Nucleation of superconductivity at a surface in a reversing magnetic field

The linearized Ginzburg–Landau operator H = −∂²/∂x² + (−i∂/∂y − A(x))² acts in the continuum half-plane, with ∂ψ/∂x = 0 at x = 0. The field B = A′ is −0.5 for 0 < x < 0.5 and 1 for x > 0.5, and A(0) = 0. Enclose E, the bottom of the spectrum.

Bounds are rounded outwards (lower ones down, upper ones up), and the least values of G and the parabolas' minima are rounded down. Gaps come from the printed numbers.

Here A = −½x and x − 0.75 in turn. For ψ = e^(iky)f(x), the potential for f is (A − k)², with lowest level E(k).

From above, take f = 15 − 2x − x² on 0 < x < 3, and 0 elsewhere.
x | ∫f² | ∫f′² | ∫Af² | ∫A²f²
0 to 0.5 | 49913/480 | 19/6 | −48473/3840 | 111371/53760
0.5 to 3 | 18875/96 | 485/6 | 17125/192 | 990875/10752
The best k is ⟨A⟩ ≈ 0.25472, with energy 0.27944 + 0.31347 − 0.06488, so E ≤ 0.529.

At k = 0.2, for any continuous F, expanding ∫(f′ + Ff)² ≥ 0 bounds E(k) by the least of G = F′ − F² + (A − 0.2)².
x | F | G | least
0 to 0.25 | 0.36x | 0.4 + 0.2x + 0.1204x² | 0.400
0.25 to 0.5 | 0.01 + 0.32x | 0.3599 + 0.1936x + 0.1476x² | 0.417
0.5 to 0.75 | −0.05 + 0.44x | 1.34 − 1.856x + 0.8064x² | 0.401
0.75 to 1 | −0.17 + 0.6x | 1.4736 − 1.696x + 0.64x² | 0.417
1 to 1.25 | −0.25 + 0.68x | 1.52 − 1.56x + 0.5376x² | 0.410
1.25 to 1.5 | −0.3 + 0.72x | 1.5325 − 1.468x + 0.4816x² | 0.414
1.5 to 1.75 | −0.3 + 0.72x | 1.5325 − 1.468x + 0.4816x² | 0.413
1.75 to 2 | −0.3 + 0.72x | 1.5325 − 1.468x + 0.4816x² | 0.438
above 2 | −0.66 + 0.9x | 1.3669 − 0.712x + 0.19x² | 0.702
The boundary term has the right sign, as F(0) = 0 ≥ 0, so E(0.2) ≥ 0.400, against an uncertified estimate of 0.468.

Outside −2.75 ≤ k ≤ 2.5, |A − k| ≥ 2.5 for 0 ≤ x ≤ 0.5. Any zero of A − k then has 2.5 magnetic lengths of uniform field on each side. Cut out with Neumann ends, that oscillator starts above 0.98|B|, and the potential is higher everywhere else, so E(k) ≥ 0.98. In between, E(k) − k² is a minimum of functions linear in k, so it's concave and lies above its chords. Fine step potentials bound E(k) at each node:
k | E(k) ≥ | parabola below E back to the last node (rounded) | its minimum
−2.75 | 8.092 | – | –
−0.5 | 0.829 | k² + 0.0220k + 0.5900 | 0.829 at −0.5
0.1 | 0.471 | k² − 0.196667k + 0.480667 | 0.470 at 0.10
0.2 | 0.467 | k² − 0.3400k + 0.4950 | 0.466 at 0.17
0.4 | 0.500 | k² − 0.4350k + 0.5140 | 0.466 at 0.22
1 | 0.790 | k² − 0.9167k + 0.7067 | 0.496 at 0.46
1.7 | 0.983 | k² − 2.4243k + 2.2143 | 0.744 at 1.21
2.5 | 0.999 | k² − 4.1800k + 5.1990 | 0.830 at 2.09
The weakest stretch, 0.1 to 0.2, gives E ≥ 0.466.

Finite elements at k = 0.178 give E ≤ 0.467307. Adding nodes where the bound is weakest, with each E(k) bounded to five places:
nodes | weakest k | lower | gap/max abs(B) | seconds
2 | 0.55 | −2.9 | 3.4 | 0.4
4 | 1.68 | 0.32 | 0.15 | 0.7
7 | 0.01 | 0.4638 | 0.0035 | 1
10 | 0.18 | 0.467261 | 4.6e-5 | 2
With 10 nodes, the parabolas stay above the unrounded upper bound outside [0.1, 0.4], so any minimizing k lies there.

At k = 0.178, ⟨x⟩ ≈ 0.79, ⟨(A − k)²⟩ ≈ 0.192 and E″ ≈ 1.4, and the regions hold 0.3742 and 0.6258 of the state (uncertified). The band dips at least 0.532 below the bulk Landau level 1.